Zero-point energy of singlet FSnCl with the exact kinetic energy

In singlet FSnCl, let ρ₁ and ρ₂ be the vectors from the central Sn to F and Cl, in units of 1.952 and 2.386 Å, and θ the angle between them. Put uᵢ = 1/|ρᵢ|, zᵢ = 1 − uᵢ and d = cos θ + 0.133. With the commonest isotopes and the centre of mass removed, in cm⁻¹,

H = −0.2329∇₁² − 0.08468∇₂² − (0.1921∇₁ + 0.1571∇₂)² + V₁ + V₂ + (0.2329u₁² + 0.08468u₂²)(50300d² + 29700d³) + W,
V₁ = 306000z₁² − 419000z₁³ + 20000000z₁⁶,
V₂ = 262000z₂² − 376000z₂³ + 20000000z₂⁶,
W = 33000z₁z₂ + 4500z₁u₁d + 6200z₂u₂d.

The potential was fitted to B3LYP/def2-TZVPP gradients near equilibrium, except for the sixth powers, which were added to keep each Vᵢ above most of its quadratic term. The rounded numbers define H. Bound the lowest of its levels E₀ ≤ E₁ ≤ … with zero angular momentum. All claims are about this model, not about experiment.

Bounds, including any figure marked "at least", are rounded outwards (lower ones down, upper ones up), and the coefficients of inequalities in the safe direction. Gaps and percentages come from the printed bounds.

Three steps lead to a solvable operator below H. The term with the sum of gradients is the central Sn atom's kinetic energy, which is nonnegative and is dropped. By Sturm's theorem V₁ ≥ 251000z₁² and V₂ ≥ 214000z₂². And completing squares, 33000z₁z₂ ≥ −13300z₁² − 20500z₂², 4500z₁u₁d ≥ −2690z₁² − 8100·0.2329u₁²d² and 6200z₂u₂d ≥ −14100z₂² − 8100·0.08468u₂²d².

At zero angular momentum ψ depends only on the lengths ρᵢ and on c = cos θ, and on ρ₁ρ₂ψ each −∇ᵢ² acts as −∂²/∂ρᵢ² + uᵢ²L², with L² = −∂_c(1 − c²)∂_c. What is left therefore separates, since both bonds see the same angular operator L² + 42200d² + 29700d³. Its lowest levels λ are at least 202.47, 606.48 and 1007.25, as found in Legendre polynomials with the potential among high degrees replaced by its minimum.

Each bond is then a Kratzer problem k(−∂²/∂ρ² + λu²) + Dz², with levels D(1 − g/n²) for g = D/k and n = v + ½ + √(g + λ + ¼), v = 0, 1, …. For Sn–F, k = 0.2329 and D = 251000 − 13300 − 2690 = 235010, so g ≈ 1009060 and the lowest has n − √g ≈ 0.600899 and an energy of at least 280.91. For Sn–Cl, k = 0.08468 and D = 214000 − 20500 − 14100 = 179400, so g ≈ 2118560 and the lowest has n − √g ≈ 0.569636 and an energy of at least 140.33. Adding the two bonds' energies at the same λ, for quanta (v₁, v₂, angular), gives E₀ ≥ 421.24 from (0, 0, 0), E₁ ≥ 549.28 from (0, 0, 1), E₂ ≥ 667.21 from (0, 1, 0) and E₃ ≥ 676.21 from (0, 0, 2) (200 ms).

That bound on E₀ is 111.1 under the best upper bound below, or 21% of E₀. In the best trial state below (uncertified), the central atom's kinetic energy accounts for 44.3 of it, the lowered stretching curves for 40.3 and the cross terms for 24.9; the other 1.6 is gained by relaxing the state.

Temple's inequality needs a bound on E₁ above E₀ ≈ 532.3, and 549.28 leaves a margin of only 17. Call the separable operator H₀. The levels of H₀ + t(H − H₀) rise with t, so a lower bound at one t holds at all larger t, and for H. If at some t a level's Ritz value is under the known bound on the next, Lehmann's method bounds that level and all lower ones from below. Starting from the separable state (0, 1, 0), with 520 functions (28 s):

t | known | Ritz value of the level beneath, at this t | new bounds
0.84 | E₂ ≥ 667.21 | 662.0 | E₁ ≥ 662

Now take ρ₁^1066.2 exp(−1065ρ₁) ρ₂^1549.2 exp(−1548ρ₂) (1 − cos θ)^114(1 + cos θ)^87 times a polynomial in ρ₁, ρ₂ and cos θ. All integrals are rational multiples of its norm (4.3 s). The Ritz energy ε is an upper bound, and with E₁ ≥ 662 and the variance σ², Temple's lower bound is ε − σ²/(662 − ε), provided that the denominator is positive.

degree | functions | ε | σ² | Temple's bound | gap/E₀
0 | 1 | 533.3 | 706.0 | 527.7 | 1.1%
2 | 10 | 532.5 | 167.6 | 531.1 | 0.26%
4 | 35 | 532.306 | 1.609 | 532.293 | 0.0024%
6 | 84 | 532.30501 | 0.02148 | 532.30483 | 3.4×10⁻⁵%
8 | 165 | 532.304987 | 0.0006804 | 532.304981 | 1.1×10⁻⁶%

So 532.304981 ≤ E₀ ≤ 532.304987 for singlet FSnCl. The harmonic frequencies of this H are 575.35, 340.23 and 152.03, and half their sum, 533.805, is too high by at least 1.4. The best state has ⟨z₁⟩ = 0.00204, ⟨z₂⟩ = 0.00133 and ⟨d⟩ = −0.0027, uncertified.

Gaps and ratios use the printed bounds unless stated. Intermediate decimals and uncertified values are each rounded from full precision, but the half sum and the gain from relaxing use the printed ones. The final lower bound is the row of degree 8.